Particular solutions in a convex pentagon

The vertices are A(0, 0), B(2, 0), C(4, 1), D(5, 2) and E(0, 1), anticlockwise. Enclose the lowest eigenvalues of the continuum −∇² with hard walls.

Bounds are rounded outwards (lower ones down, upper ones up), and the relative error ε is rounded up.

In polar coordinates about a corner, with θ = 0 on the next side and continuous across the polygon, write [ν] = J_ν(2.67r) sin νθ. If ν is a multiple of 180°/angle, this vanishes on both adjacent sides. The sum u of the terms below solves −∇²u = 2.67²u exactly, and is fitted to be small on the walls. Every fit starts from an accurate finite-element estimate of the level.

corner | angle | terms | r, θ at (1.8, 0.6) | value there
A | 90° | 0.62[2] + 0.36[4] | 1.897, 18.4° | 0.1451
B | 153.43° | 1.36[1.173] − 0.12[2.346] + 0.26[3.519] − 0.19[4.693] | 0.6325, 81.9° | 0.7164
C | 161.57° | 0.27[1.114] − 0.42[2.228] + 0.44[3.342] − 0.06[4.456] + 0.33[5.571] | 2.236, 145.3° | 0.1371
D | 33.69° | −0.03[5.343] | 3.493, 12.3° | 0.0010
E | 101.31° | 0.04[3.553] + 0.12[5.330] | 1.844, 77.5° | 0.0031

side | u at its midpoint, corner by corner | proved bound on its size along the side
AB | −0.007 + 0.005 − 0.004 = −0.006 | 0.021
BC | −0.046 − 0.008 + 0.036 = −0.018 | 0.022
CD | 0.0073 − 0.0009 − 0.0102 = −0.0038 | 0.0090
DE | −0.107 − 0.054 + 0.187 = 0.026 | 0.034
EA | 0.005 + 0.020 − 0.003 = 0.022 | 0.034

On the disc of radius 0.6 about (1.8, 0.6), the angular mean of u is 1.003 J₀(2.67r), whose square integrates to 1.003²π×0.6²(J₀² + J₁²), with J₀ = 0.454 and J₁ = 0.570 at the rim. So ‖u‖ ≥ 0.777. Then ε = (wall maximum)√area/‖u‖ ≤ 0.034√5/0.777 ≤ 0.098, and Moler–Payne puts a level between 2.67²/(1 ± ε), in [6.49, 7.91]. It is λ₁, since finite elements prove λ₂ ≥ 10.1. Longer sums, with the wavenumber refitted, give:

terms | relative error ε | lower | upper | time
16 | 0.078 | 6.59 | 7.72 | 0.3 s
24 | 0.0028 | 7.111 | 7.152 | 0.4 s
32 | 0.00025 | 7.1301 | 7.1338 | 0.5 s
40 | 5.2×10⁻⁵ | 7.13158 | 7.13233 | 0.5 s
48 | 1.2×10⁻⁵ | 7.13186 | 7.13204 | 0.5 s

With one corner left out and all 32 terms placed at the others, ε is 0.067 without B (ν = 1.173), 0.0047 without E (ν = 1.777), 0.0038 without C (ν = 1.114), 0.00067 without A (ν = 2) and 0.00032 without D (ν = 5.343).

Higher levels are enclosed in the same way, and numbered by finite-element bounds on their neighbours.

level | the one before ≤ | the next ≥ | ε, 48 terms | enclosure
2 | 7.14 | 13.2 | 4.1×10⁻⁵ | 10.23947 to 10.24032
3 | 10.3 | 17.0 | 0.00024 | 13.4537 to 13.4603
4 | 13.5 | 21.4 | 0.0021 | 17.346 to 17.420